Bottom of the lowest band, from local energies, in an orthorhombic lattice with space group Pmna

A particle in the infinite continuum has H = −∇² + V, where

V = 0.5 C₁ + 0.4 C₂ − 0.8 C₃
C₁ = cos y
C₂ = cos x cos z
C₃ = sin y sin z

The coordinates are the phases bᵢ·r of the cell's reciprocal basis, so ∇² = ∂x² + 1.5∂y² + 2∂z², with energies in units of ħ²b₁²/2m. Reciprocal vectors G = (h, j, l) have integer entries, and |G|² = h² + 1.5j² + 2l². Bound the least energy E₀, which is measured from V's mean.

Bounds are rounded outwards (lower ones down, upper ones up). Percentages come from the printed numbers.

Term by term V ≥ −(0.5×1 + 0.4×1 + 0.8×1) = −1.7, and subdividing the cell proves V ≥ v = −1.06. To improve on E₀ ≥ −1.06, write H = (∇ + ∇S)†·(∇ + ∇S) + ε, with S real and periodic. Here ε = V + ∇²S − |∇S|² is the local energy of exp(−S). The first term is nonnegative and annihilates exp(−S), so min ε ≤ E₀ ≤ max ε (Barta).

Build S from C₁, C₂ and C₃. Each symmetrized wave C below has −∇²C = tC, so its coefficient in ∇Cᵢ·∇Cⱼ is that in CᵢCⱼ times (tᵢ + tⱼ − t)/2.

wave | t | size at most
C₁ | 1.5 | 1
C₂ | 3 | 1
C₃ | 3.5 | 1
C₄ = cos 2x | 4 | 1
C₅ = cos x cos y cos z | 4.5 | 1
C₆ = cos 2y | 6 | 1
C₇ = sin 2y sin z | 8 | 1
C₈ = cos 2z | 8 | 1
C₉ = cos x sin y sin 2z | 10.5 | 1
C₁₀ = cos 2x cos 2z | 12 | 1
C₁₁ = cos 2y cos 2z | 14 | 1

C₁² = 1/2 + (1/2) C₆, so |∇C₁|² = 3/4 − (3/4) C₆
C₁C₂ = C₅, so ∇C₁·∇C₂ = 0
C₁C₃ = (1/2) C₇, so ∇C₁·∇C₃ = −(3/4) C₇
C₂² = 1/4 + (1/4) C₄ + (1/4) C₈ + (1/4) C₁₀, so |∇C₂|² = 3/4 + (1/4) C₄ − (1/4) C₈ − (3/4) C₁₀
C₂C₃ = (1/2) C₉, so ∇C₂·∇C₃ = −C₉
C₃² = 1/4 − (1/4) C₆ − (1/4) C₈ + (1/4) C₁₁, so |∇C₃|² = 7/8 − (1/8) C₆ + (1/8) C₈ − (7/8) C₁₁

For S = s₁C₁ + s₂C₂ + s₃C₃, ε has mean −0.75 s₁² − 0.75 s₂² − 0.875 s₃², and its terms include C₁ times 0.5 − 1.5 s₁, C₂ times 0.4 − 3 s₂ and C₃ times −0.8 − 3.5 s₃.

The coefficients 1/3, 2/15 and −8/35 would make ∇²S cancel V. Tuned for a term-by-term estimate, S = 0.33 C₁ + 0.13 C₂ − 0.23 C₃ gives
ε = −0.1406375 + 0.005 C₁ + 0.01 C₂ + 0.005 C₃ − 0.004225 C₄ + 0.0882875 C₆ − 0.11385 C₇ − 0.0023875 C₈ − 0.0598 C₉ + 0.012675 C₁₀ + 0.0462875 C₁₁.
The waves add up to at most 0.3476 in size, so E₀ ≥ −0.489.

Tuned for the true minimum, S = 0.25 C₁ + 0.12 C₂ − 0.2 C₃ gives
ε = −0.092675 + 0.125 C₁ + 0.04 C₂ − 0.1 C₃ − 0.0036 C₄ + 0.051875 C₆ − 0.075 C₇ − 0.0014 C₈ − 0.048 C₉ + 0.0108 C₁₀ + 0.035 C₁₁.
At (0, π/2, π/2), ε ≈ −0.223, and subdivision proves −0.251 ≤ ε ≤ 0.18 everywhere.

Since min ε is concave in S, it can be maximized numerically, and then proved by subdivision. The listed waves join S in order of their terms' sizes in the last ε above. The shortfall is measured from the upper end of −0.135459 ≤ E₀ ≤ −0.135458, which Ritz's method and a Schur complement give in 639 fully symmetric functions (the ground state is positive, so it has that symmetry).

waves in S | rounded coefficients of C₁, C₂, C₃ | E₀ ≥ | relative shortfall | time
C₁, C₂ and C₃ | 0.24, 0.12, −0.20 | −0.247 | 82% | 61 ms
+ C₆, C₇ | 0.30, 0.12, −0.21 | −0.204 | 51% | 71 ms
+ C₉, C₁₀, C₁₁ | 0.31, 0.13, −0.22 | −0.159 | 17% | 0.2 s
+ C₄, C₅, C₈ | 0.30, 0.13, −0.22 | −0.153 | 13% | 0.9 s
+ 11 more from the previous row's ε | 0.32, 0.13, −0.23 | −0.1378 | 1.7% | 0.7 s
+ 22 more from the previous row's ε | 0.32, 0.13, −0.23 | −0.13571 | 0.19% | 1.5 s

Add one wave to C₁, C₂ and C₃ and optimize again, for six of the eight others. C₄ with a rounded coefficient of −0.0035 gives E₀ ≥ −0.234 (removing 12% of the shortfall), C₆ with 0.0052 gives −0.237 (9.0%), C₇ with −0.0056 gives −0.240 (6.3%) and C₉ with −0.0037 gives −0.227 (18%). C₁₀ and C₁₁ each remove little or nothing.

Second-order perturbation theory gives −0.5²×(1/2)/1.5 − 0.4²×(1/4)/3 − 0.8²×(1/4)/3.5 ≈ −0.1424, which is provably too low, by about 5.1% of |E₀|.